Gap of an XYZ ferromagnet at its factorizing field on the checkerboard lattice

Spins ½ sit on the checkerboard lattice (each site has 4 axial bonds and 2 diagonal bonds). H sums a term h over the bonds: P + (1/2)Q, where P projects on |↑↑⟩ − 3|↓↓⟩ and Q on the singlet. Bound the least nonzero level Δ in the limit of large tori.

All bounds are rounded outwards (lower ones down, upper ones up). The percentage width comes from the printed bounds.

In Pauli matrices, h = 3/8 − (11/40)XX′ + (1/40)YY′ + (1/8)ZZ′ − (1/5)(Z + Z′). The two uniform products of |↑⟩ ± (√3/3)|↓⟩ have zero energy, and overlap by 1/2 per site.

Upper bounds. Call one ground state's spin 0 and the orthogonal spin 1. Then h gives 01 the energy 11/20 and 11 the energy 2/5, with amplitude 1/20 for 01 ↔ 10 and −√3/5 for 01 ↔ 11. Waves of a few flips become orthogonal to both ground states on large tori. One flip spread evenly over all sites costs 6 × 3/5 = 18/5. The normalized uniform waves of one flip, two on axial bonds and two on diagonal bonds have the matrix [[18/5,−2√6/5,−2√3/5], [−2√6/5,6,√2/10], [−2√3/5,√2/10,59/10]], whose lowest level gives Δ ≤ 3.12. The best one-flip Bloch wave found gives Δ ≤ 3.21. Bloch waves of all configurations within 1, 2, 3, 4 moves of one flip (8, 46, 270, 1654 per cell, 0.8 s) give 3.04, 2.98, 2.93, 2.92, and 70.1% of the best one's weight is on single flips.

Lower bounds come from H² ≥ γH. In H², products of disjoint bonds are ≥ 0, and adjacent ones obey {h,h′} ≥ −c(h + h′), with c set by the worse parity sector of three spins:
on ↑↑↑, ↓↓↑, ↓↑↓, ↑↓↓: h + h′ = [[4,−6,0,−6], [−6,23,−5,0], [0,−5,10,−5], [−6,0,−5,23]]/20, {h,h′} = [[8,−42,60,−42], [−42,180,−115,61], [60,−115,50,−115], [−42,61,−115,180]]/400, c = (−7 + 3√41)/40 ≤ 0.306
Also (1/2)h ≤ h² ≤ h. So each bond is left with γ = 1/2 − 10 × 0.306 ≈ −2.6, which proves nothing.

Knabe's argument squares the star of bonds at each site, which counts each adjacent pair once and each h² twice. The star of 6 has gap ≥ 0.462. Then each bond is left with γ = 0.462 + 0.462 − 1 ≈ −0.076, which proves nothing.
The triangles of bonds have gap 17/20. Square each instead, correct the count of h², and pay c for the adjacent pairs left over. Then each bond is left with γ = 2 × 0.85 − 1 − 6 × 0.306 ≈ −1.1, which proves nothing.

A semidefinite program instead splits H² − γH, sharing out its nearby products and each P and Q among clusters so that every cluster's operator is ≥ 0:
clusters added | shapes so far | unknown weights | Δ ≥ | seconds
three connected sites | 5 | 14 | fails (≈ −0.57) | 0.03
a site with its neighbours and all their mutual bonds | 6 | 44 | 0.650 | 0.4
loops of 3, 4 and 8 sites | 8 | 58 | 0.971 | 1
all connected sets of 4 | 23 | 198 | 0.971 | 1
all connected sets of 5 | 78 | 1101 | 1.41 | 5
Without the products of disjoint bonds, the last row would give 0.508.

So 1.41 ≤ Δ ≤ 2.92, a width of 52% of the upper bound.